A particle in a polyiamond of 19 triangles

·· ·· ·· ▼A ▲B ▼C ▲D ▼E ▲F
▼G ▲H ▼I ▲J ▼K ▲L ▼M ·· ··
▲N ▼O ▲P ▼Q ·· ·· ·· ·· ··
▼R ·· ▼S ·· ·· ·· ·· ·· ··

These equilateral triangles of side 1 are joined along their common edges. Bound the lowest eigenvalue λ₁ of the continuum −∇² with hard walls. Where is the particle?

Bounds are rounded outwards (lower ones down, upper ones up), and the tabulated levels μ are rounded down. Gaps come from the printed bounds.

The area is 19√3/4, so Faber–Krahn gives λ₁ ≥ 2.208. Along the three lattice directions, chord lengths ℓ are at most (4, 3, 3) in H; (4, 4, 2) in J and K; (4, 3, 2) in B, C, I and P. Each chord costs at least π²/ℓ², |∇ψ|² is 2/3 of the three squared derivatives' sum, and no triangle, listed or not, has a smaller Σ1/ℓ² than the first, so λ₁ ≥ (2π²/3)(1/16 + 1/9 + 1/9) ≥ 1.873.

Crouzeix–Raviart functions are linear on each triangle and match only at edge midpoints. Their lowest level μ obeys μu = 16u − 4s, where s sums u over the other edges of an edge's two triangles. By Collatz–Wielandt, the largest s/u for any positive u on the 20 inner edges bounds μ from below:

edge | u | s | s/u ≤
AB | 37 | 44 + 71 = 115 | 3.109
BC | 44 | 37 + 71 + 28 = 136 | 3.091
BK | 71 | 37 + 44 + 83 + 58 = 222 | 3.127
CD | 28 | 44 + 19 + 24 = 87 | 3.108
DE | 19 | 28 + 24 + 7 = 59 | 3.106
DM | 24 | 28 + 19 + 27 = 74 | 3.084
EF | 7 | 19 | 2.715
GH | 39 | 55 + 67 = 122 | 3.129
HI | 55 | 39 + 67 + 65 = 171 | 3.110
HO | 67 | 39 + 55 + 48 + 67 = 209 | 3.120
IJ | 65 | 55 + 83 + 65 = 203 | 3.124
JK | 83 | 71 + 65 + 65 + 58 = 259 | 3.121
JQ | 65 | 65 + 83 + 55 = 203 | 3.124
KL | 58 | 71 + 83 + 27 = 181 | 3.121
LM | 27 | 24 + 58 = 82 | 3.038
NO | 48 | 67 + 16 + 67 = 150 | 3.125
NR | 16 | 48 | 3.000
OP | 67 | 67 + 48 + 55 + 39 = 209 | 3.120
PQ | 55 | 65 + 67 + 39 = 171 | 3.110
PS | 39 | 67 + 55 = 122 | 3.129

So μ ≥ 16 − 4×122/39 = 136/39, from GH and PS. Liu's bound 1/λ₁ ≤ 1/μ + (0.1893h)² allows for what such functions miss on triangles of side h. With h = 1 it gives λ₁ ≥ 3.099. From above, take a continuous piecewise linear ψ with these values on the lattice with h = 1/2, where dots lie on the wall:

             ·   ·   ·   ·   ·   ·   ·
               ·   4   8   7   3   1   ·
 ·   ·   ·   ·   ·  10  11   7   ·   ·   ·
   ·   6  12  13  11   9   6   ·
     ·  13  18  13   ·   ·   ·
   ·   7  13  12   ·
 ·   2   ·   6   ·
   ·   ·   ·   ·
     ·       ·

With Σψ² = 2060 and Σψψ′ = 4326 over neighbouring pairs, λ₁ ≤ 32(6180 − 4326)/(6180 + 4326) ≤ 5.648. On finer meshes, the same two methods give:

h | edges | μ | lower | upper | gap/upper | time
1/2 | 97 | 4.339 | 4.176 | 5.635 | 26% | 9 ms
1/4 | 422 | 4.639 | 4.591 | 5.073 | 9.5% | 20 ms
1/8 | 1756 | 4.7509 | 4.738 | 4.908 | 3.5% | 40 ms
1/16 | 7160 | 4.79326 | 4.790 | 4.854 | 1.3% | 0.4 s (also bounding λ₂ to λ₅)

Given λ₂ ≥ 5.75 from the last mesh, Lehmann–Goerisch with 2037 quartic functions narrows this to 4.82054 ≤ λ₁ ≤ 4.82134.

From the largest down, the probabilities in the best trial state, and in brackets those of the Crouzeix–Raviart eigenvector at h = 1 (both uncertified), are J 14.7% (15.4%), O 12.9% (11.5%), P 11.1% (9.2%), H 10.8% (9.2%), K 10.8% (15.1%), I 8.6% (7.3%), Q 8.5% (7.3%), B 6.6% (8.1%), L 3.8% (3.9%), D 3.4% (1.5%), C 3.3% (2.5%), M 2.7% (1.2%) and the other seven together 2.8% (7.6%). As rounded, they add up to 100.0% (99.8%).